An electron in a disc with a magnetic field: Temple and Lehmann bounds

In effective atomic units, H = ½(−i∇ + A)² acts in the 2D continuum region r < 3, with ψ = 0 at r = 3. The vector potential A_φ = 0.125r describes a uniform field B = 0.25. States go as e^(imφ). Enclose E, the lowest level with m = −3. Levels are counted within that sector.

Bounds, including intermediate ones, are rounded outwards (lower ones down, upper ones up). Gaps and percentages come from the printed numbers.

If E < ρ ≤ E₂, the second level, then (H − E)(H − ρ) ≥ 0. That gives Temple's E ≥ ⟨H⟩ − variance/(ρ − ⟨H⟩) whenever ⟨H⟩ < ρ. Here ½(m/r + A_φ)² = 4.5/r² − 0.375 + 0.0078125r². Since −0.375 + 0.0078125r² ≥ −0.375, and the second level without it is at least 5.293, E₂ ≥ 4.918. Rounding down, take ρ = 4.9.

Put r = 3x and write the radial function as r³ f(x). On 0 < x < 1,
  Hf = [−64x f″ − 448f′ − (432x − 81x³)f]/(1152x).
The measure is x⁷ dx, and f needs f(1) = 0. The first three basis functions are
  f₁ = 1 − x²,  Hf₁ = 37/72 + (57/128)x² − (9/128)x⁴
  f₂ = x² − x⁴,  Hf₂ = −8/9 + (133/72)x² + (57/128)x⁴ − (9/128)x⁶
  f₃ = x⁴ − x⁶,  Hf₃ = −(20/9)x² + (29/8)x⁴ + (57/128)x⁶ − (9/128)x⁸
i, j | ⟨fᵢ, fⱼ⟩ | ⟨fᵢ, Hfⱼ⟩ | ⟨Hfᵢ, Hfⱼ⟩
1, 1 | 1/120 | 1567/80640 | 63257527/743178240
1, 2 | 1/210 | 25621/1935360 | 33346157/371589120
2, 2 | 1/336 | 10319/967680 | ≈0.108119024
1, 3 | 1/336 | 1859/193536 | 68639023/743178240
2, 3 | 1/504 | 16669/1935360 | 52108351/437944320
3, 3 | 1/720 | 6641/887040 | ≈0.136829635

Alone, f₁ has ⟨H⟩ = 1567/672 ≈ 2.33 and variance 4.777. Subtracting 4.777/2.57 ≈ 1.86 gives E ≥ 0.47.
The 2×2 secular equation ε² − 9.69850ε + 15.0350 ≈ 0 has roots 1.9372 and 7.7614 (rounded up), so E ≤ 1.9372. Lehmann's vector, which maximizes the Temple bound, is near
  f = 7f₁ − 5f₂ = 7 − 12x² + 5x⁴,
  Hf = 193/24 − (7049/1152)x² − (87/32)x⁴ + (45/128)x⁶,
with ⟨H⟩ = 7851/4016 ≈ 1.9549 and variance 0.1405. Subtracting 0.1405/2.945 ≈ 0.0477 gives E ≥ 1.9072.
The 3×3 secular equation ε³ − 25.6567ε² + 142.220ε − 185.528 ≈ 0 has roots 1.9195, 5.2199 and 18.518 (rounded up), so E ≤ 1.9195. Lehmann's vector is near
  f = 14f₁ − 16f₂ + 5f₃ = 14 − 30x² + 21x⁴ − 5x⁶,
  Hf = 257/12 − (6611/192)x² + (641/64)x⁴ + (429/128)x⁶ − (45/128)x⁸,
with ⟨H⟩ = 337811/175560 ≈ 1.92419 and variance 0.01580. Subtracting 0.01580/2.976 ≈ 0.00531 gives E ≥ 1.91888.

More polynomials close the gap, which is given relative to Δ = E₂ − E ≈ 3.03:
functions | Ritz upper | Temple with Ritz's vector | Lehmann lower | gap/Δ | seconds
1 | 2.4 | 0.4 | 0.4 | 0.66 | 0.001
2 | 1.938 | 1.782 | 1.909 | 0.0096 | 0.002
3 | 1.91943 | 1.91303 | 1.91894 | 1.6e-4 | 0.004
4 | 1.9190761 | 1.9189808 | 1.9190678 | 2.7e-6 | 0.004
6 | 1.91907318827 | 1.91907318581 | 1.91907318779 | 1.6e-10 | 0.007

The lower bound that each floor gives, with three functions (the last is min Hψ/ψ for a polynomial with one node):
floor | ρ | Lehmann
potential's minimum | 4.918 | 1.918969
local energy | 4.94 | 1.918998
At ρ = 4.9, raising the lower bound from 1.91894 to 1.91907318779 closes 27% of the 3-function gap.

Local-energy bounds on the lowest level at five values of m:
m | lower | upper
1 | 0.9640 | 0.9641
0 | 0.3365 | 0.3366
−1 | 0.7140 | 0.7141
−2 | 1.2439 | 1.2440
−3 | 1.9190 | 1.9191
So E lies above the lowest levels of m = 1, 0, −1 and −2.